Bound states of a waveguide link with two leads

← A · ↑
· B C D
E F G ·
· H · ·

The lettered columns are 2, 1, 1 and 2 wide, and the rows, from the top, 1, 1, 1 and 1 high. Each arrow continues its row or column to infinity. With hard walls, bound the eigenvalues λₙ of −∇² below the continuum.

Bounds are rounded outwards (lower ones down, upper ones up).

The leads are 1 and 2 wide, so the continuum's edge is π²/4 = 2.467401. Cutting off the leads and separating these pieces, with Neumann conditions on all sides that aren't entirely wall, can only lower any level that lies below the edge:

piece | size | hard on | levels/π²
ABFH | 1×4 | bottom, top | 0 + (1/4)² = 1/16; too high: 0 + (1/2)² = 1/4
CG | 1×2 | bottom, top | too high: 0 + (1/2)² = 1/4
D | 2×1 | right, bottom | too high: (1/4)² + (1/2)² = 5/16
E | 2×1 | left, bottom, top | too high: (1/4)² + 1 = 17/16

With one value below 1/4, at most one level lies there. Hard walls around BCFG give 1/2, too high to show binding.

Hersch's method gives each shared border its own number p, and adds p∫ψ² over that border to the energy on one side and −p∫ψ² on the other, which changes nothing in total. Each rectangle then separates into intervals with these Robin coefficients at their ends (∞ at walls, 0 at leads), and the lettered part's energy is at least the lowest rectangle's level. The table gives each interval's two coefficients and its ground state, with rounded constants and coordinates measured within the rectangle, and adds up the exact levels, each rounded down.

cell | x ends: ground state | y ends: ground state | level ≥
A | (0, ∞): cos(πx/2) | (−0.7, ∞): sin(0.921(1−y)) | 2.467 + 0.847 = 3.314
B | (∞, 0.4): sin(1.79x) | (−0.4, 0.7): sin(0.135(1−y) + 0.19) | 3.206 + 0.018 = 3.224
C | (−0.4, −0.1): cosh(0.740(1−x) − 0.14) | (0.7, ∞): sin(1.92(1−y)) | −0.549 + 3.687 = 3.138
D | (0.1, ∞): sin(0.844(2−x)) | (∞, 0): sin(πy/2) | 0.712 + 2.467 = 3.179
E | (∞, −2.5): sinh(2.50x) | (∞, ∞): sin(πy) | −6.249 + 9.869 = 3.620
F | (2.5, 0): cos(1.14(1−x)) | (2.6, 0.4): sin(1.37y + 0.48) | 1.304 + 1.876 = 3.180
G | (0, ∞): cos(πx/2) | (∞, −0.7): sin(0.921y) | 2.467 + 0.847 = 3.314
H | (∞, ∞): sin(πx) | (∞, −2.6): sinh(2.57y) | 9.869 − 6.604 = 3.265

The lowest is 3.138, which clears the edge.

Cut each lead off. A hard wall at the cut raises the levels. A Robin wall with the coefficient κ = √(t − ε), where t is that lead's threshold, can only lower any level that lies below the energy ε. With ε at the edge, finite elements (Lehmann–Goerisch from below, Ritz from above) bracket the count:

lead kept, in widths | Robin levels ≥ | hard levels ≤ | count | time
0 | 3.901 | 4.033 | 0 | 0.2 s
1/2 | 3.004 | 3.985 | 0 | 0.2 s
3/2 | 2.610 | 3.043 | 0 | 0.3 s

So no level lies below the edge.